CO₃²⁹⁺ as a rhombus: a lower bound from the local energy of a combination of Slater functions

An electron moves around these fixed nuclei, with positions (x, y, z) in bohr:
  1: charge 6 at (0.143, 0, 0)
  2: charge 8 at (−0.101, 0, 0)
  3: charge 8 at (0.021, 0.07, 0)
  4: charge 8 at (0.021, −0.07, 0)
E is the ground-state energy. In atomic units, without the constant repulsion between the nuclei, H = −∇²/2 + V, where V is the sum over the nuclei of −(charge)/(distance from the nucleus). Write Δ for ∇².
A variational calculation with many Gaussians gives E ≈ −192.0 (computed). The task is to prove a lower bound without a basis set.

Terms that are alike share a coefficient, and are written as sums:
  Σ is over all the nuclei
  Σ_B is over nucleus 2
  Σ_C is over nuclei 3 and 4
  Σ_K is over the pairs (1, 3) and (1, 4), 0.14 apart
  Σ_L is over the pairs (2, 3) and (2, 4), 0.14 apart
  Σ_M is over the pair (3, 4), 0.14 apart
  Σ_T is over the triple (1, 3, 4)
  Σ_U is over the triple (2, 3, 4)
Inside a sum, a, b and d are the electron's distances from the first, second and third nucleus. So |∇a| = 1 and Δa = 2/a, and c = ∇a·∇b is the cosine of the angle between the directions to the two nuclei. Also r² = x² + y² + z².

For a positive function P, which may have cusps but no kink across a surface, the local energy of φ = P is
  W = Hφ/φ = V − ΔP/(2P).
For any state ψ, integration by parts gives ⟨ψ|H − W|ψ⟩ = ∫|∇ψ − ψ∇φ/φ|²/2 ≥ 0, so E ≥ inf W (Barta's inequality). If P is a linear combination of fixed functions, W ≥ a given bound is one linear constraint on the coefficients for each point, so the best bound comes from linear programs, and needs no integrals. Only a few constraints are active. Adding a multiple of f to P changes W at the rate ((V − W)f − Δf/2)/P. The sum of these rates, weighted by the active constraints' Lagrange multipliers, is the rate at which the best bound starts to change, so it gives the coefficient's sign. The exception is an f that outgrows P far away, as a negative coefficient would then make P negative. Limits are for ε → 0⁺. Where W diverges, the constraint is that its leading coefficient is not negative, and the rates are those of that coefficient. The rates use the printed coefficients. Multipliers and optimized values are only computed. The multipliers add up to 1, apart from those where W diverges, and negligible ones are left out. “Proved” means that P > 0 and W ≥ the bound were verified for all configurations by interval arithmetic on boxes, with 1/r as a coordinate far away, and with each pole bounded through its coefficient. Proved bounds are rounded down, and the gaps and their percentages come from the bounds and E as printed.

Far away, W tends to −k²/2 if P falls off as exp(−kr), so the bound can only approach E if k ≤ √(−2E) ≈ 19.6. Start with equal orbitals on all the nuclei, P = Σ(exp(−17a)). At a nucleus, W has a pole with coefficient 17/P minus the charge. For one nucleus of each kind:
  nucleus 1: P ≈ 1.199, coefficient 8.178
  nucleus 2: P ≈ 1.199, coefficient 6.178
  nucleus 3: P ≈ 1.276, coefficient 5.323
No pole is negative, and E ≥ −278 is proved, which leaves a gap of 86 to the computed E. W is lowest at (−0.01, 0, 0), 0.077 from nuclei 3 and 4, which is constraint (1).

Each new term comes from a scan of simple ones, with exponents and constants sized from the variational calculation. Every candidate in turn is added, with all the coefficients roughly optimized, and is set aside if that fails or makes them very large. One of the rest is picked by how close its bound comes to the computed E, with a penalty for a long formula. The other candidates shown are sampled afterwards, favouring those that gain, but leaving out any that beat it or nearly tie. Pairs of the candidates shown are tried too, though some may be skipped. A pair is kept only if it looks clearly better than those tried that include the term picked and have no tiny coefficient. The search also tries dropping a term that it added earlier. These tries are reported only when they are adopted.

Round 1. About 110 candidates are tried for a term βf, including these:
  f = Σ_T(exp(−5.7a − 5.7b − 5.7d)).
  f = x exp(−30√(0.01 + r²)), Δf = (900r²x/(0.01 + r²) + 30r²x/((0.01 + r²)√(0.01 + r²)) − 150x/√(0.01 + r²)) exp(−30√(0.01 + r²)).
  f = Σ_L(a² exp(−17b)), Δf = Σ_L((6 − 34a²/b + 289a² − 68ac) exp(−17b)). It outgrows P far away, so β ≥ 0.
  f = exp(−30√(0.03 + r²)), Δf = (900r²/(0.03 + r²) + 30r²/((0.03 + r²)√(0.03 + r²)) − 90/√(0.03 + r²)) exp(−30√(0.03 + r²)).
  f = Σ_C(a exp(−60a)), Δf = Σ_C((2/a − 240 + 3600a) exp(−60a)).
With all the coefficients optimized again:
  f | rate at (1) | best β | bound
  Σ_T(exp(−5.7a − 5.7b − 5.7d)) | 16 | 3.0 | −264
  x exp(−30√(0.01 + r²)) | −0.40 | no gain (meaning under about 1% of what is left to gain)
  Σ_L(a² exp(−17b)) | −2.7 | no gain
  exp(−30√(0.03 + r²)) | 1.3 | 120 | −221
  Σ_C(a exp(−60a)) | −0.86 | −16 | −263
Keep exp(−30√(0.03 + r²)), so that P = Σ(exp(−17a)) + β exp(−30√(0.03 + r²)).
With β = 120, E ≥ −221 is proved, which leaves a gap of 29.
At the optimum, the active constraints are:
  (1) (0.08, 0.03, 0), 0.070 from nucleus 1: multiplier 0.55
  (2) (0, 0, 0.22), 0.23 from nuclei 3 and 4: multiplier 0.45

Round 2. About 100 candidates are tried for a term γf, including these:
  f = Σ_B(a exp(−17a)), Δf = Σ_B((2/a − 68 + 289a) exp(−17a)). It outgrows P far away, so γ ≥ 0.
  f = Σ_C(a² exp(−30a)), Δf = Σ_C((6 − 180a + 900a²) exp(−30a)).
  f = Σ_M((a + b)² exp(−8.5a − 8.5b)), Δf = Σ_M((4(a + b)/a − 17(a + b)²/a + 4(a + b)/b − 17(a + b)²/b + 4(1 + c) − 68(1 + c)(a + b) + 144.5(1 + c)(a + b)²) exp(−8.5a − 8.5b)). It outgrows P far away, so γ ≥ 0.
  f = Σ_C(exp(−17a)/(0.1 + a)), Δf = Σ_C((−34/(a(0.1 + a)) + 289/(0.1 + a) − 2/(a(0.1 + a)²) + 34/(0.1 + a)² + 2/(0.1 + a)³) exp(−17a)).
  f = Σ_K((a − b) exp(−17a)), Δf = Σ_K((2/a − 2/b − 68 + 34b/a + 289a − 289b + 34c) exp(−17a)).
With all the coefficients optimized again:
  f | rates at (1), (2) | weighted sum | best γ | bound
  Σ_B(a exp(−17a)) | −0.56, 3.1 | 1.1 | 3.5 | −219.2
  Σ_C(a² exp(−30a)) | 0.073, −0.024 | 0.029 | 51 | −219.3
  Σ_M((a + b)² exp(−8.5a − 8.5b)) | −0.56, 5.2 | 2.0 | 2.0 | −217.9
  Σ_C(exp(−17a)/(0.1 + a)) | −150, −29 | −96 | −0.016 | −219.2
  Σ_K((a − b) exp(−17a)) | 12, 0.89 | 7.0 | 1.8 | −213.5
Keep Σ_K((a − b) exp(−17a)), so that P = Σ(exp(−17a)) + β exp(−30√(0.03 + r²)) + γ Σ_K((a − b) exp(−17a)).
With γ = 1.8 and β = 80, E ≥ −214 is proved, which leaves a gap of 22.
At the optimum, the active constraints are:
  (1) (−0.01, 0, 0.2), 0.21 from nuclei 3 and 4: multiplier 0.71
  (2) (−0.046, 0.028, 0), 0.062 from nucleus 2: multiplier 0.29
  (3) (0.143 + ε, 0, 0), on nucleus 1: the coefficient of 1/ε in W, multiplier 0.069

Round 3. So far k = 17. Try other values in P = Σ(exp(−ka)) + β exp(−30√(0.03 + r²)) + γ Σ_K((a − b) exp(−ka)), optimizing the coefficients for each:
  k = 14: −233.2
  k = 15: −220.9
  k = 17: −213.5
  k = 18: −222.8
  k = 19: −233.7
So k stays at 17.

Round 4. About 100 candidates are tried for a term δf, including these:
  f = exp(−17√(0.01 + r²)), Δf = (289r²/(0.01 + r²) + 17r²/((0.01 + r²)√(0.01 + r²)) − 51/√(0.01 + r²)) exp(−17√(0.01 + r²)).
  f = exp(−17√(0.03 + r²)), Δf = (289r²/(0.03 + r²) + 17r²/((0.03 + r²)√(0.03 + r²)) − 51/√(0.03 + r²)) exp(−17√(0.03 + r²)).
  f = Σ_L(exp(−17a − 8.5b)), Δf = Σ_L((−34/a − 17/b + 361.25 + 289c) exp(−17a − 8.5b)).
  f = Σ_U(exp(−5.7a − 5.7b − 5.7d)).
With all the coefficients optimized again:
  f | rates at (1), (2), (3) | weighted sum | best δ | bound
  exp(−17√(0.01 + r²)) | 8.6, 7.5, −0.40 | 8.3 | 1.3 | −206.6
  exp(−17√(0.03 + r²)) | 6.8, 0.32, −0.17 | 4.9 | 1.8 | −207.6
  Σ_L(exp(−17a − 8.5b)) | −6.4, 44, −0.074 | 8.2 | 0.076 | −213.1
  Σ_U(exp(−5.7a − 5.7b − 5.7d)) | 6.6, 17, −0.39 | 9.6 | 1.4 | −207.8
Keep exp(−17√(0.01 + r²)), so that P = Σ(exp(−17a)) + β exp(−30√(0.03 + r²)) + γ Σ_K((a − b) exp(−17a)) + δ exp(−17√(0.01 + r²)).
With δ = 1.3, γ = 1.4 and β = 90, E ≥ −206.9 is proved, which leaves a gap of 15.
At the optimum, the active constraints are:
  (1) (−0.061, 0, 0), 0.040 from nucleus 2: multiplier 0.68
  (2) (0.01, 0, 0.21), 0.22 from nuclei 3 and 4: multiplier 0.21
  (3) (0.02, 0.04, 0), 0.030 from nucleus 3: multiplier 0.11

Round 5. About 100 candidates are tried for a term ηf, including these:
  f = Σ_K(exp(−8.5a − 17b)), Δf = Σ_K((−17/a − 34/b + 361.25 + 289c) exp(−8.5a − 17b)).
  f = x exp(−30√(0.01 + r²)).
  f = Σ_L((a − b) exp(−17a)), Δf = Σ_L((2/a − 2/b − 68 + 34b/a + 289a − 289b + 34c) exp(−17a)).
  f = Σ_L((a² − b²) exp(−30a)), Δf = Σ_L((−180a + 60b²/a + 900a² − 900b² + 120bc) exp(−30a)).
  f = Σ_L(exp(−13.6a − 3.4b)), Δf = Σ_L((−27.2/a − 6.8/b + 11.56(17 + 8c)) exp(−13.6a − 3.4b)).
With all the coefficients optimized again:
  f | rates at (1), (2), (3) | weighted sum | best η | bound
  Σ_K(exp(−8.5a − 17b)) | −11, −4.9, 23 | −6.0 | −0.048 | −206.4
  x exp(−30√(0.01 + r²)) | −0.40, −0.0015, 0.16 | −0.25 | −3.2 | −205.9
  Σ_L((a − b) exp(−17a)) | 4.9, 0.95, 2.3 | 3.8 | 0.72 | −204.5
  Σ_L((a² − b²) exp(−30a)) | 2.6, 0.020, 0.067 | 1.8 | 5.5 | −204.9
  Σ_L(exp(−13.6a − 3.4b)) | 79, 3.6, −27 | 52 | 0.023 | −205.8
Some of their pairs, including the one that looked best, as ηf + ζg:
  f | g | best η, ζ | bound
  Σ_K(exp(−8.5a − 17b)) | Σ_L((a² − b²) exp(−30a)) | 0.23, 5.2 | −202.8
  Σ_L((a − b) exp(−17a)) | Σ_L(exp(−13.6a − 3.4b)) | 0.77, 0.0066 | −204.4
  Σ_K(exp(−8.5a − 17b)) | Σ_L((a − b) exp(−17a)) | 0.081, 0.95 | −204.1
  Σ_K(exp(−8.5a − 17b)) | Σ_L(exp(−13.6a − 3.4b)) | 0.22, 0.068 | −205.2
Keep Σ_K(exp(−8.5a − 17b)) and Σ_L((a² − b²) exp(−30a)), so that P = Σ(exp(−17a)) + β exp(−30√(0.03 + r²)) + γ Σ_K((a − b) exp(−17a)) + δ exp(−17√(0.01 + r²)) + η Σ_K(exp(−8.5a − 17b)) + ζ Σ_L((a² − b²) exp(−30a)).
With ζ = 5, η = 0.3, δ = 1.9, γ = 1.7 and β = 75, E ≥ −203.1 is proved, which leaves a gap of 11.

In all, P = Σ(exp(−17a)) + 75 exp(−30√(0.03 + r²)) + 1.7 Σ_K((a − b) exp(−17a)) + 1.9 exp(−17√(0.01 + r²)) + 0.3 Σ_K(exp(−8.5a − 17b)) + 5 Σ_L((a² − b²) exp(−30a))
gives E ≥ −203.1. The gap is 5.8% of the binding energy, −E.